Bounds on the magnetization curve of the mixed-spin (1, 1/2) Heisenberg antiferromagnet on the ruby lattice with centred triangles, J = (1, 1, 3/4)

Spins 1 (A sites) and 1/2 (B sites) sit on the infinite ruby lattice with centred triangles. Its 2D cell has eight sites (A1 to A6, B1, B2), and A6(0,1) is A6 shifted by (0,1) cells. Each cell's 18 bonds form three symmetry classes:
class 1, J₁ = 1: A1–A2, A1–A5, A2–A5, A3–A4, A3–A6, A4–A6 (making triangles)
class 2, J₂ = 1: A1–A3, A1–A6(0,1), A2–A3(1,0), A2–A4(0,1), A4–A5, A5–A6(1,0) (making hexagons)
class 3, J₃ = 3/4: A1–B2, A2–B2, A3–B1, A4–B1, A5–B2, A6–B1 (spokes, making three-arm stars)
H = Σ J Sᵢ·Sⱼ − h Σ Sᶻᵢ counts each bond once, with ħ = 1. Bound the ground-state energy per site e at every h ≥ 0, and the field h* at which all spins become polarized.

Decimal bounds and ranges are rounded outwards (lower ends down, upper ends up), the cone's coefficient of sin²θ up and its highest h down. Gaps and the trial energy's size come from the rounded bounds.

Let c₁, c₂, c₃ be the mean of ⟨S·S⟩ over each class, and m that of ⟨Sᶻ⟩, which by site letter is m = (3/4)m(A) + (1/4)m(B). Then e = (3/4)c₁ + (3/4)c₂ + (9/16)c₃ − hm. A piece with total spin T has Tᶻ ≤ T, so any rising line under its levels, plotted against T, is an operator inequality in Tᶻ. Averaged over the piece's symmetry copies, it holds for these means in any state. S₁, S₂, … are a piece's spins as listed, and a sum of spins shares its letter with its quantum number.

The bond A1–A2 has levels −2, −1, 1 at T = 0, 1, 2, so c₁ ≥ max[−2, 2m(A) − 2, 4m(A) − 3].
The bond A1–A3 likewise gives c₂ ≥ max[−2, 2m(A) − 2, 4m(A) − 3].
The bond B2–A1 has levels −1, 1/2 at T = 1/2, 3/2, so c₃ ≥ max[−1, (3/2)m(A) + (3/2)m(B) − 7/4].
(a) On the tetrahedron {B2, A1, A2, A5}, T = S₁+S₂+S₃+S₄ gives S₁·S₂ + S₁·S₃ + S₁·S₄ + S₂·S₃ + S₂·S₄ + S₃·S₄ = (1/2)T(T+1) − 27/8. Its lowest level for each T is −3, −3/2, 1, 9/2 at T = 1/2, 3/2, 5/2, 7/2, and Tᶻ averages to 3m(A) + m(B). So
  3c₁ + 3c₃ ≥ max[−3, (9/2)m(A) + (3/2)m(B) − 15/4, (15/2)m(A) + (5/2)m(B) − 21/4, (21/2)m(A) + (7/2)m(B) − 31/4].
(b) On the two-arm star {A1, A3, A6(0,1)}, K = S₂+S₃ and T = S₁+K give S₁·K = (1/2)T(T+1) − (1/2)K(K+1) − 1. Its lowest level for each T is −2, −3, −1, 2 at T = 0, 1, 2, 3, and Tᶻ averages to 3m(A). So
  2c₂ ≥ max[−3, 6m(A) − 5, 9m(A) − 7].
(c) On the triangle {A1, A2, A5}, T = S₁+S₂+S₃ gives S₁·S₂ + S₁·S₃ + S₂·S₃ = (1/2)T(T+1) − 3. Its lowest level for each T is −3, −2, 0, 3 at T = 0, 1, 2, 3, and Tᶻ averages to 3m(A). So
  3c₁ ≥ max[−3, 3m(A) − 3, 6m(A) − 4, 9m(A) − 6].

Minimizing e under these, with c₁ ≤ 1, c₂ ≤ 1, c₃ ≤ 1/2, |m(A)| ≤ 1 and |m(B)| ≤ 1/2, gives a broken line:
h | optimal c₁, c₂, c₃ | optimal m(A), m(B) | e ≥
0 to 11/8 | −1, −3/2, 0 | 0, 1/2 | −15/8 − (1/8)h
11/8 to 27/8 | −3/4, −3/2, 1/8 | 1/4, 1/2 | −207/128 − (5/16)h
27/8 to 35/8 | −2/3, −4/3, 1/6 | 1/3, 1/2 | −45/32 − (3/8)h
35/8 to 51/8 | −1/3, −1, 1/4 | 1/2, 1/2 | −55/64 − (1/2)h
51/8 to 59/8 | 0, −1/3, 1/3 | 2/3, 1/2 | −1/16 − (5/8)h
above 59/8 | 1, 1, 1/2 | 1, 1/2 | 57/32 − (7/8)h
As e is concave in h, and its slope is at least −7/8, only the corners need proof, each by a positive combination of the inequalities. For example:
  h = 0: e = (9/16)(c₁ + c₃) + (3/4)c₂ + (3/16)c₁ ≥ −9/16 − 9/8 − 3/16 = −15/8
  h = 35/8: e = (5/8)(−m(B)) + (3/4)(c₂ − 2m(A)) + (3/32)(6c₁ + 6c₃ − 15m(A) − 5m(B)) + (3/16)(c₁ − 2m(A)) ≥ −5/16 − 3/2 − 63/64 − 1/4 = −195/64
  h = 59/8: e = (19/16)(−m(B)) + (3/4)(c₂ − 4m(A)) + (3/32)(6c₁ + 6c₃ − 21m(A) − 7m(B)) + (3/16)(c₁ − 3m(A)) ≥ −19/32 − 9/4 − 93/64 − 3/8 = −299/64

Trial states give upper bounds. In the cone state the spins have azimuth 0° at A1, 90° at A2, 180° at A3, 45° at A4, 225° at A5, 315° at A6, 180° at B1, 225° at B2, advancing by 90° and 225° per cell along the axes, and one polar angle θ. So e ≤ −1.1423 sin²θ + (57/32) cos²θ − (7/8)h cos θ, which is least at cos θ ≈ 0.1496 h, up to 1.
State 1 has all spins up: c₁ = 1, c₂ = 1, c₃ = 1/2 and m = 7/8, so e ≤ 57/32 − (7/8)h.

The pieces are added one at a time below. Gaps are relative to 1.142, the size of the trial energy at h = 0. The last column is what the inequalities allow once e is at most the trial energy, before that is rounded.
h | e ≥ from bonds | with (a) | with (b) | with (c) | e ≤ | gap | m over its saturated value
0 | −3.563 | −2.344 | −1.969 | −1.875 | −1.142 (cone) | 64% | ≤ 0.50
2 | −3.813 | −2.594 | −2.313 | −2.243 | −1.404 (cone) | 73% | ≤ 0.70
4 | −4.063 | −2.969 | −2.969 | −2.907 | −2.189 (cone) | 63% | 0.08 to 0.85
6 | −4.641 | −3.907 | −3.907 | −3.860 | −3.499 (cone) | 32% | 0.36 to 0.98

Above h = 59/8 the lower bound equals the polarized state's energy, so h* ≤ 59/8. The cone is lower than that state up to h = 6.682. Small tilts εu, with u = 3, −2, −2, 3, −2, −2, 0, 0 on A1, A2, A3, A4, A5, A6, B1, B2 and reversed with each step along the first axis, do better. As Σ(uᵢ − uⱼ)² is 100, 132 and 34 by class, they change a cell's energy by ε²/2 times hΣSᵢuᵢ² − ΣJSᵢSⱼ(uᵢ − uⱼ)² = 34h − 979/4, which is negative for h < 979/136. So 7.198 ≤ h* ≤ 7.375.